Moment hierarchy for the spin-1/2 Heisenberg model on a bond-depleted square lattice, J = (1, 1, 1)

Spins 1/2 sit on an infinite square lattice with 1/4 of its bonds removed. Its 2D cell has four sites (A, B1, B2, C), and B1(1,0) is B1 shifted by (1,0) cells. Each cell's six bonds form three symmetry classes:
class 1, J₁ = 1: B1–C, B2–C (making three-site paths)
class 2, J₂ = 1: A–B1(1,0), A–B2(−1,1) (making three-site paths)
class 3, J₃ = 1: A–B1, A–B2(0,1) (making three-site paths)
H = Σ J Sᵢ·Sⱼ counts each bond once, with ħ = 1. Bound the ground-state energy per site, e.

Bounds and proved ranges are rounded outwards (lower ends down, upper ends up), and a tiny safety margin can shift even round values. Gaps and percentages come from the printed numbers.

Let c₁, c₂, c₃ be the means of ⟨S·S⟩ over each class. Then e = 0.5 c₁ + 0.5 c₂ + 0.5 c₃. Squares give a first bound. Their four-spin terms cancel by S×S = iS, and an unbonded pair is given its extreme S·S.
Let S be A's spin, and L₂ the sum over B1(1,0), B2(−1,1) and L₃ the sum over B1, B2(0,1). For U = −3S − 0.5 L₂ − 0.5 L₃ + iS×(L₂ + L₃) and V = 1.5 + S·(L₂ + L₃),
  0 ≤ U†·U + V² = 9 + 10S·L₂ + 10S·L₃ + L₂² + 2L₂·L₃ + L₃².
On average S·L₂ = 2c₂, S·L₃ = 2c₃, L₂² ≤ 2, L₂·L₃ ≤ 1 and L₃² ≤ 2, so 20c₂ + 20c₃ ≥ −15.
Let S be B1's spin, and L₁ the spin of C, L₂ the spin of A(−1,0) and L₃ the spin of A. For U = −2.2 S − 0.5 L₁ − 0.4 L₂ − 0.4 L₃ + iS×(L₁ + 0.8 L₂ + 0.8 L₃) and V = 1.1 + S·(L₁ + 0.8 L₂ + 0.8 L₃),
  0 ≤ U†·U + V² = 4.84 + 6.8 S·L₁ + 5.76 S·L₂ + 5.76 S·L₃ + L₁² + 1.6 L₁·L₂ + 1.6 L₁·L₃ + 0.64 L₂² + 1.28 L₂·L₃ + 0.64 L₃².
On average S·L₁ = c₁, S·L₂ = c₂, S·L₃ = c₃, L₁² = 0.75, L₁·L₂ ≤ 0.25, L₁·L₃ ≤ 0.25, L₂² = 0.75, L₂·L₃ ≤ 0.25 and L₃² = 0.75, so 6.8 c₁ + 5.76 c₂ + 5.76 c₃ ≥ −7.67.
Multiplying by 0.003824 and 5/68 and adding gives e ≥ −0.62134 + R, with the remainder R = −0.00001 c₂ − 0.00001 c₃ (rounded away from zero). Since c₂ ≤ 1/4 and c₃ ≤ 1/4, R ≥ −0.00001. So e ≥ −0.6214.

Any state bounds e from above. These repeat a unit along the given cell vectors, perhaps with commuting or disjoint gates on top, so that interval arithmetic can evaluate them on the infinite lattice.
optimized unit | repeated by | e ≤
four unentangled spins | (1,0) (0,1) | −0.375 + 10⁻⁶
four spins with 6 commuting gates exp(−iθSᶻSᶻ), one a bond, in local axes | (1,0) (0,1) | −0.5168
one 16-site cluster | (3,−1) (1,1) | −0.5099
one 16-site cluster joined by two 4-site and one 3-site gate | (3,−1) (1,1) | −0.5370

The matrix ⟨P†Q⟩ over any list of operators is positive semidefinite in every state. A ground state averaged over symmetries keeps its energy, so entries can be equated under translations and 2 point operations, and many vanish or coincide by spin symmetries and time reversal. Optimizing over the remaining entries, or moments, is a semidefinite program, whose dual certificate is verified in interval arithmetic. Lists are centred on A, B1 and C, with 1 included, and reach is the sum of an operator's sites' distances from the centre, in bonds. For example, with A, B1(1,0), B1 as sites 0 to 2, the matrix's real part, summed over components, includes
P \ Q | S₀ | S₁ | S₂ | iS₀×S₁ | iS₀×S₂
S₀ | 3/4 | c₂ | c₃ | −c₂ | −c₃
S₁ | c₂ | 3/4 | ⟨S₁·S₂⟩ | c₂ | 0
S₂ | c₃ | ⟨S₁·S₂⟩ | 3/4 | 0 | c₃
iS₀×S₁ | −c₂ | c₂ | 0 | 3/8 − (1/2)c₂ | (1/2)⟨S₁·S₂⟩
iS₀×S₂ | −c₃ | 0 | c₃ | (1/2)⟨S₁·S₂⟩ | 3/8 − (1/2)c₃

rung | operators added (how many at each centre) | moments | e ≥ | relative gap to −0.5370 | uncertified c₁, c₂, c₃ | seconds
1 | Sᵢ to reach 1 (5+4+3) | 11 | −1.1251 | 110% | −0.75, −0.75, −0.75 | <0.1
2 | Sᵢ to reach 4 (31+31+29) | 137 | −1.1251 | 110% | −0.75, −0.75, −0.75 | <0.1
3 | Sᵢ·Sⱼ on bonds to reach 3 (12+10+6) | 174 | −0.7830 | 46% | −0.57, −0.50, −0.50 | <0.1
4 | Sᵢ×Sⱼ on bonds to reach 5 (20+21+18) | 393 | −0.5865 | 9.2% | −0.47, −0.35, −0.35 | 0.1
5 | rank-2 SᵢSⱼ on bonds to reach 3 (12+10+6) | 393 | −0.5865 | 9.2% | −0.47, −0.35, −0.35 | 0.1
6 | products of spins two steps apart to reach 2 (36+27+15) | 758 | −0.5780 | 7.6% | −0.46, −0.35, −0.35 | 0.3
7 | three-spin products to reach 4 (64+44+20) | 1396 | −0.5705 | 6.2% | −0.46, −0.34, −0.34 | 1
8 | Sᵢ to reach 5 (47+46+43); Sᵢ·Sⱼ on bonds to reach 5 (20+21+18); Sᵢ×Sⱼ on bonds to reach 9 (60+57+50); rank-2 SᵢSⱼ on bonds to reach 5 (20+21+18); products of spins two steps apart to reach 4 (84+75+51); three-spin products to reach 5 (80+68+28) | 4422 | −0.5634 | 4.9% | −0.44, −0.34, −0.34 | 37
Rank 2 is the symmetric traceless part of the tensor product, and pairs two steps apart get all three products. Three-spin products live on connected triples, as Sᵢ(Sⱼ·Sₖ) and Sᵢ·(Sⱼ×Sₖ). The levels of a two-arm star require c₁ + c₃ ≥ −1, but rungs 1, 2 and 3 have −1.50, −1.50 and −1.07. Rung 4 has −0.82.

Starting from rung 7's −0.5705, each group of operators is either dropped or extended by one shell, and the extensions' gains were used to choose rung 8:
operators | e ≥ if dropped | next reach (how many) | moments | e ≥ if extended
Sᵢ | −0.5784 | 5 (47+46+43) | 1819 | −0.5701
Sᵢ·Sⱼ on bonds | −0.5705 | 5 (20+21+18) | 1549 | −0.5702
Sᵢ×Sⱼ on bonds | −0.5807 | 7 (36+36+36) | 1820 | −0.5670
rank-2 SᵢSⱼ on bonds | −0.5705 | 5 (20+21+18) | 1549 | −0.5705
products of spins two steps apart | −0.5720 | 4 (84+75+51) | 2153 | −0.5684
three-spin products | −0.5780 | 5 (80+68+28) | 1992 | −0.5694
Dropping Sᵢ×Sⱼ on bonds costs most, 0.0102 or 30% of that rung's gap. Of the extensions that were run, that of Sᵢ×Sⱼ on bonds gains most, 0.0035 or 10% of that rung's gap. Adding Sᵢ·Sⱼ on bonds gained 0.3421 at first, but none of that is lost by dropping them now.

Rung 8 raises the −0.6214 worked out above to −0.5634, with a separate certificate that isn't printed. So −0.5634 ≤ e ≤ −0.5370, which is 0.1620 to 0.1884 below the unentangled state's −0.375. Quantum Monte Carlo on 880 sites at temperature 1/40 gives an uncertified −0.5438 ± 0.0001, 74% of the way from the lower bound to the upper. Minimizing and maximizing a mean under rung 7 and e ≤ −0.5370 bounds it too.
symmetry-averaged mean | rung 8, uncertified | best trial state | proved range
c₁ | −0.445 | −0.424 | −0.496 to −0.342
c₂ | −0.341 | −0.325 | −0.457 to −0.175
c₃ | −0.341 | −0.325 | −0.457 to −0.175
S·S on A–C (2 steps) | 0.185 | not run | 0.042 to 0.243
S·S on A–A(1,0) (2 steps) | 0.198 | not run | ≥ 0.029
S·S on A–B2 (3 steps) | −0.164 | not run | −0.348 to 0.109
S·S on A–B1(−1,0) (3 steps) | −0.155 | not run | not run
S·S on A–C(−1,0) (4 steps) | 0.153 | not run | not run

At other values of the spin S, rung 7 and a state with commuting gates, its repeating unit and angles chosen afresh for each row, give these bounds, beside the rung's uncertified means, all divided by S²:
S | e/S² ≥ | e/S² ≤ | relative gap | c₁ | c₂ | c₃ | S·S on A–C
1 | −1.8692 | −1.7630 | 6.0% | −1.38 | −1.18 | −1.18 | 0.85
3/2 | −1.7376 | −1.6709 | 4.0% | −1.24 | −1.12 | −1.12 | 0.90
2 | −1.6749 | −1.6265 | 3.0% | −1.18 | −1.09 | −1.09 | 0.92
5/2 | −1.6384 | −1.6004 | 2.4% | −1.14 | −1.07 | −1.07 | 0.94
3 | −1.6144 | −1.5832 | 2.0% | −1.11 | −1.06 | −1.06 | 0.95